Cutting a C₈H₆ hydrocarbon with one triangle and one hexagon into fragments: lower bounds in the Hubbard model

The molecule is C₈H₆, with the SMILES C=C1c2ccccc21. Its eight carbons, numbered in that order, have one π orbital each, and the nine bonds are 1–2–…–8, 2–8 and 3–8. The Hamiltonian is H = −t Σ hᵢⱼ + U Σ nᵢ↑nᵢ↓, where hᵢⱼ = Σσ (c†ᵢσ cⱼσ + h.c.) hops along a bond. Here t = 1 and U = 2, so energies are in units of t.

We bound E₀, the lowest energy of this finite lattice model with eight π electrons, using interacting pieces of at most five atoms.

Bounds are rounded outwards (lower ones down, upper ones up), unless marked “about”. Gaps and percentages come from the printed numbers.

From above, the best determinant found gives −6.805 and a Lanczos vector of spin 0 over 4900 determinants gives E₀ ≤ −7.354, with a hopping energy of −10.3. For a lower bound, put xᵢ = nᵢ − 1 and qᵢ = xᵢ²/2. Since Σxᵢ = 0, the on-site terms equal 2Σqᵢ, and any multiple μΣxᵢ can be subtracted. If H is cut into pieces, E₀ is at least the sum of their lowest eigenvalues, each taken over all electron numbers N and spins S (Anderson's bound).

Start with the connected triples. Each term is shared equally among those of the 11 pieces that contain it. Here μ = 0.6. Like pieces share a row.

piece | how many | N, S | energy ≥
−0.5h₁₂ − (1/3)h₂₃ + q₁ + 0.4q₂ + (1/3)q₃ − 0.3x₁ − 0.12x₂ − 0.1x₃ | 2 | 4, 0 | −0.916
−(1/3)(h₂₃ + h₃₄) + 0.4q₂ + (1/3)q₃ + 0.5q₄ − 0.12x₂ − 0.1x₃ − 0.15x₄ | 2 | 4, 0 | −0.739
−(1/3)(h₂₃ + h₂₈ + h₃₈) + 0.4q₂ + (1/3)(q₃ + q₈) − 0.12x₂ − 0.1(x₃ + x₈) | 1 | 2, 0 | −0.945
−(1/3)h₃₄ − 0.5h₄₅ + (1/3)q₃ + 0.5q₄ + (2/3)q₅ − 0.1x₃ − 0.15x₄ − 0.2x₅ | 2 | 4, 0 | −0.939
−(1/3)(h₃₄ + h₃₈) + (1/3)(q₃ + q₈) + 0.5q₄ − 0.1(x₃ + x₈) − 0.15x₄ | 2 | 4, 0 | −0.748
−0.5(h₄₅ + h₅₆) + 0.5q₄ + (2/3)(q₅ + q₆) − 0.15x₄ − 0.2(x₅ + x₆) | 2 | 4, 0 | −1.100

So E₀ ≥ −2×0.916 − 2×0.739 − 0.945 − 2×0.939 − 2×0.748 − 2×1.100 = −9.829. The pieces' ground states disagree: ⟨h₃₄⟩ is 1.19 in {3, 4, 5} but 1.38 in {3, 4, 8} (the symmetry-averaged trial state has 1.22), and ⟨q₃⟩ is 0.222 in {2, 3, 4} but 0.322 in {3, 4, 5} (the trial state has 0.195). Moving a little of a term to the piece where it contributes the higher energy raises the sum.

The next table tunes the shares, then adds a free-electron piece that spans the whole graph (its minimum is −Σ|one-electron levels|), and then lets overlapping pieces trade terms Sᵢ·Sⱼ, xᵢxⱼ and longer hops that cancel in the sum. Each entry has its own tuned μ. A piece that lies inside a larger one is dropped.

pieces | how many | atoms in each | equal | tuned | free piece | trades | gap/hopping energy | seconds
bonds | 9 | 2 | −14.462 | −14.440 | −9.605 | −9.605 | 22% | 1.7
stars (an atom and its neighbours) | 7 | 3–4 | −9.090 | −8.083 | −8.059 | −8.020 | 6.5% | 2.2
connected triples | 11 | 3 | −9.652 | −8.772 | −8.479 | −8.302 | 9.2% | 2.4
connected sets of four | 13 | 4 | −9.546 | −8.000 | −7.975 | −7.664 | 3.0% | 6.5
bonds with all their neighbours | 8 | 4–5 | −8.606 | −7.865 | −7.856 | −7.537 | 1.8% | 7.9

For the bonds with all their neighbours, the three steps remove 59%, 1% and 25% of the equal shares' gap. Without the free piece, the tuned bonds do worse than simply dropping U, which gives about −10.84.

Here is a whole certificate on the bonds with all their neighbours, with the shares from the column “tuned” rounded. Here μ = 0.24. One piece is left with no terms. Copies are images under the symmetry (3↔8, 4↔7, 5↔6). A piece's slack is its mean in the symmetry-averaged trial state less its bound.

piece | copies | N, S | energy ≥ | slack
−0.5h₁₂ − 0.24h₂₃ − 0.23h₂₈ − 0.02h₃₄ − 0.03h₃₈ + q₁ + 0.99q₂ + 0.09q₃ − 0.01q₄ + 0.02q₈ − 0.12x₁ − 0.01(x₃ + x₈) | 2 | 5, 1/2 | −0.843 | 0.013
−0.36h₂₃ − 0.17h₂₈ − 0.98h₃₄ − 0.47h₃₈ − 0.51h₄₅ + 0.01q₂ + 1.6q₃ + 1.78q₄ + 0.29(q₅ + q₈) − 0.12x₂ − 0.03x₃ − 0.14x₄ − 0.2x₅ − 0.19x₈ | 2 | 5, 1/2 | −2.116 | 0.159
−0.01h₄₅ + 0.01(q₄ + q₅) | 2 | 2, 0 | −0.016 | 0.007
−0.48(h₄₅ + h₆₇) − h₅₆ + 0.22(q₄ + q₇) + 1.7(q₅ + q₆) − 0.1(x₄ + x₇) − 0.04(x₅ + x₆) | 1 | 4, 0 | −1.939 | 0.176

So E₀ ≥ −2×0.843 − 2×2.116 − 2×0.016 − 1.939 = −7.889. The slacks of all copies add up to 0.534, which is this certificate's gap up to rounding, and 60% of that lies in the piece on {2, 3, 4, 5, 8} and its image. The best entry in the table of all the cuts gives −7.537 ≤ E₀ ≤ −7.354.